Building the Kantorovich potential of four electrons on 8 sites of a triangular lattice

A finite lattice model has four electrons, at most two per site. Along two unit vectors at 60°, the sites are A (1,0), B (2,0), C (3,0), D (1,1), E (2,1), F (3,1), G (0,2), H (1,2):

  A B C
   D E F
  G H

The Coulomb pair energy 120/r is rounded to w = 120, 69, 60, 45 at squared distances r² = 1, 3, 4, 7. A pair on one site has w = 360. The mean occupations are ρ = A 0.25, B 0.55, C 0.65, D 0.5, E 0.7, F 0.2, G 0.4, H 0.75. A plan is a mixture of configurations (lists of occupied sites) with these means, and V is the least mean repulsion of any plan. No quantum state with these occupations has less.

The pair energies are
    A   B   C   D   E   F   G   H
A 360 120  60 120  69  45  69  60
B     360 120 120 120  69  60  69
C         360  69 120 120  45  60
D             360 120  60 120 120
E                 360 120  69 120
F                     360  45  69
G                         360 120
H                             360

Given any potential u on the sites, call a configuration's repulsion minus its sum of u its net energy. If c is the lowest of the 266 net energies, averaging gives V ≥ c + Σ u_i ρ_i. Start from the Hartree potential Σ_j w_ij ρ_j, rounded: u = A 385, B 540, C 521, D 555, E 615, F 383, G 431, H 568. The lowest is CDEH, with c = 609 − 521 − 555 − 615 − 568 = −1650, so V ≥ −1650 + 2114.9 = 464.9.

If every lowest configuration has at most k electrons in a set S, but ρ(S) > k, raising u on S by δ gains δ(ρ(S) − k), until a fuller configuration ties. Each step scans many sets for an S with a large gain. It lists the configurations that are lowest, then one that ties with them soonest and its present net energy. A site written twice counts double, and is raised by 2δ.
1. S = AFG has ρ = 0.85 but gets none from CDEH. CEGH has 1 there, at 534 − 521 − 615 − 431 − 568 = −1601, so δ = 49. Now u = (434, 540, 521, 555, 615, 432, 480, 568), c = −1650, V ≥ 506.55.
2. S = F has ρ = 0.2 but gets none from CDEH, CEGH. BDFH has 1 there, at 507 − 540 − 555 − 432 − 568 = −1588, so δ = 62. Now u = (434, 540, 521, 555, 615, 494, 480, 568), c = −1650, V ≥ 518.95.
3. S = ABCDG has ρ = 2.35 but gets at most 2 from BDFH, BEFH, BFGH, CDEH, CEGH. BCGH has 3 there, at 474 − 540 − 521 − 480 − 568 = −1635, so δ = 15. Now u = (449, 555, 536, 570, 615, 494, 495, 568), c = −1680, V ≥ 524.2.
4. S = ABDEG has ρ = 2.4 but gets 2 from BCGH, BDFH, BFGH, CDEH, CEGH. BEFG has 3 there, at 483 − 555 − 615 − 494 − 495 = −1676, so δ = 4. Now u = (453, 559, 536, 574, 619, 494, 499, 568), c = −1688, V ≥ 525.8.
5. S = ADG has ρ = 1.15 but gets 1 from BCGH, BDFH, BEFG, BFGH, CDEH, CEGH. CDEG has 2 there, at 543 − 536 − 574 − 619 − 499 = −1685, so δ = 3. Now u = (456, 559, 536, 577, 619, 494, 502, 568), c = −1691, V ≥ 526.25.
6. S = A has ρ = 0.25 but gets none from BCGH, BDFH, BEFG, BFGH, CDEG, CDEH, CEGH. ACEH has 1 there, at 489 − 456 − 536 − 619 − 568 = −1690, so δ = 1. Now u = (457, 559, 536, 577, 619, 494, 502, 568), c = −1691, V ≥ 526.5.
7. S = ABDEGH has ρ = 3.15 but gets 3 from ACEH, BCGH, BDFH, BEFG, BFGH, CDEG, CDEH, CEGH. BEGH has 4 there, at 558 − 559 − 619 − 502 − 568 = −1690, so δ = 1. Now u = (458, 560, 536, 578, 620, 494, 503, 569), c = −1694, V ≥ 526.65.
8. S = ABBCDE has ρ = 3.2 but gets at most 3 from ACEH, BCGH, BDFH, BEFG, BEGH, BFGH, CDEG, CDEH, CEGH. BCDH has 4 there, at 558 − 560 − 536 − 578 − 569 = −1685, so δ = 9. Now u = (467, 578, 545, 587, 629, 494, 503, 569), c = −1721, V ≥ 528.45.

The lowest configurations can now be mixed into ρ, and such a plan attains the bound:
probability | configuration | repulsion | sum of u
0.25 | ACEH | 60 + 69 + 60 + 120 + 60 + 120 = 489 | 2210
0.2 | BCDH | 120 + 120 + 69 + 69 + 60 + 120 = 558 | 2279
0.15 | BEGH | 120 + 60 + 69 + 69 + 120 + 120 = 558 | 2279
0.15 | CDEG | 69 + 120 + 45 + 120 + 120 + 69 = 543 | 2264
0.1 | BDFH | 120 + 69 + 69 + 60 + 120 + 69 = 507 | 2228
0.1 | BEFG | 120 + 69 + 60 + 120 + 69 + 45 = 483 | 2204
0.05 | CDEH | 69 + 120 + 60 + 120 + 120 + 120 = 609 | 2330
Hence V = 0.25·489 + 0.2·558 + 0.15·558 + 0.15·543 + 0.1·507 + 0.1·483 + 0.05·609 = 528.45, which is 528.47 below the mean field, ½Σ_ij w_ij ρ_i ρ_j ≈ 1056.92. Relative to that 528.47, the gap was 12% initially, 1.8% after step 2, 0.50% after step 4, 0.37% after step 6 and 0.34% after step 7.

An error in the potential leaves the bound valid, at this price:
change | a lowest configuration | change in c | change in Σ u_i ρ_i | loss
u_H + 5 | ACEH | −5 | 3.75 | 1.25
u_H − 5 | BCEG | 0 | −3.75 | 3.75
u_C + 5 | ACEH | −5 | 3.25 | 1.75
u_C − 5 | BDFH | 0 | −3.25 | 3.25
u_D + 5 | BCDH | −5 | 2.5 | 2.5
u_D − 5 | ACEH | 0 | −2.5 | 2.5
u_A + 5 | ACEH | −5 | 1.25 | 3.75
u_A − 5 | BCDH | 0 | −1.25 | 1.25